Building the Kantorovich potential of three electrons on 9 sites of a triangular lattice

A finite lattice model has three electrons, at most one per site. Along two unit vectors at 60°, the sites are A (3,0), B (1,1), C (2,1), D (3,1), E (0,2), F (1,2), G (2,2), H (0,3), J (1,3):

      A
   B C D
  E F G
   H J

The Coulomb pair energy 36/r is rounded to w = 36, 21, 18, 14, 12 at squared distances r² = 1, 3, 4, 7, 9. The mean occupations are ρ = A 0.9, B 0.3, C 0.4, D 0.4, E 0.2, F 0.2, G 0.2, H 0.2, J 0.2. A plan is a mixture of configurations (lists of occupied sites) with these means, and V is the least mean repulsion of any plan. No quantum state with these occupations has less.

The pair energies are
   B  C  D  E  F  G  H  J
A 21 36 36 14 18 21 12 14
B    36 18 36 36 21 21 18
C       36 21 36 36 18 21
D          14 21 36 14 18
E             36 18 36 21
F                36 36 36
G                   21 36
H                      36

Given any potential u on the sites, call a configuration's repulsion minus its sum of u its net energy. If c is the lowest of the 84 net energies, averaging gives V ≥ c + Σ u_i ρ_i. Start from the Hartree potential Σ_{j≠i} w_ij ρ_j, rounded: u = A 51, B 67, C 84, D 73, E 60, F 79, G 76, H 56, J 59. The lowest is CDE, with c = 71 − 84 − 73 − 60 = −146, so V ≥ −146 + 194.8 = 48.8.

If every lowest configuration has at most k electrons in a set S, but ρ(S) > k, raising u on S by δ gains δ(ρ(S) − k), until a fuller configuration ties. Each step scans many sets for an S with a large gain. It lists the configurations that are lowest, then one that ties with them soonest and its present net energy. A site written twice counts double, and is raised by 2δ.
1. S = A has ρ = 0.9 but gets none from CDE. AEG has 1 there, at 53 − 51 − 60 − 76 = −134, so δ = 12. Now u = (63, 67, 84, 73, 60, 79, 76, 56, 59), c = −146, V ≥ 59.6.
2. S = AC has ρ = 1.3 but gets 1 from AEG, CDE. ACH has 2 there, at 66 − 63 − 84 − 56 = −137, so δ = 9. Now u = (72, 67, 93, 73, 60, 79, 76, 56, 59), c = −155, V ≥ 62.3.
3. S = ABDEFHJ has ρ = 2.4 but gets 2 from ACH, AEG, CDE. ADF has 3 there, at 75 − 72 − 73 − 79 = −149, so δ = 6. Now u = (78, 73, 93, 79, 66, 85, 76, 62, 65), c = −167, V ≥ 64.7.
4. S = BJ has ρ = 0.5 but gets none from ACH, ADF, AEG, CDE. ABJ has 2 there, at 53 − 78 − 73 − 65 = −163, so δ = 4/2 = 2. Now u = (78, 75, 93, 79, 66, 85, 76, 62, 67), c = −167, V ≥ 65.7.
5. S = ABCDG has ρ = 2.2 but gets 2 from ABJ, ACH, ACJ, ADF, AEG, BDJ, CDE. ABG has 3 there, at 63 − 78 − 75 − 76 = −166, so δ = 1. Now u = (79, 76, 94, 80, 66, 85, 77, 62, 67), c = −169, V ≥ 65.9.
6. S = AABCDDEGHJ has ρ = 4.1 but gets 4 from ABG, ABJ, ACH, ACJ, ADF, AEG, BDJ, CDE. ADE has 5 there, at 64 − 79 − 80 − 66 = −161, so δ = 8. Now u = (95, 84, 102, 96, 74, 85, 85, 70, 75), c = −201, V ≥ 66.7.

The lowest configurations can now be mixed into ρ, and such a plan attains the bound:
probability | configuration | repulsion | sum of u
0.2 | ABG | 21 + 21 + 21 = 63 | 264
0.2 | ACH | 36 + 12 + 18 = 66 | 267
0.2 | ADF | 36 + 18 + 21 = 75 | 276
0.1 | ABJ | 21 + 14 + 18 = 53 | 254
0.1 | ACJ | 36 + 14 + 21 = 71 | 272
0.1 | ADE | 36 + 14 + 14 = 64 | 265
0.1 | CDE | 36 + 21 + 14 = 71 | 272
Hence V = 0.2·63 + 0.2·66 + 0.2·75 + 0.1·53 + 0.1·71 + 0.1·64 + 0.1·71 = 66.7, which is 30.55 below the mean field, Σ_{i<j} w_ij ρ_i ρ_j = 97.25. Relative to that 30.55, the gap was 59% initially, 23% after step 1, 6.5% after step 3 and 2.6% after step 5.

Other starting points would have given:
trial potential | u, rounded | lowest | V ≥ | gap
zero | 0, 0, 0, 0, 0, 0, 0, 0, 0 | AEJ | 49 | 58%
the Fermi–Amaldi potential, 2/3 of Σ_{j≠i} w_ij ρ_j | 34, 45, 56, 49, 40, 52, 51, 37, 40 | BDJ | 50.1 | 54%
the potential of ρ less the one unit of charge nearest the site (its own first) | 47, 42, 62, 51, 32, 50, 47, 30, 34 | CDH | 63.7 | 9.8%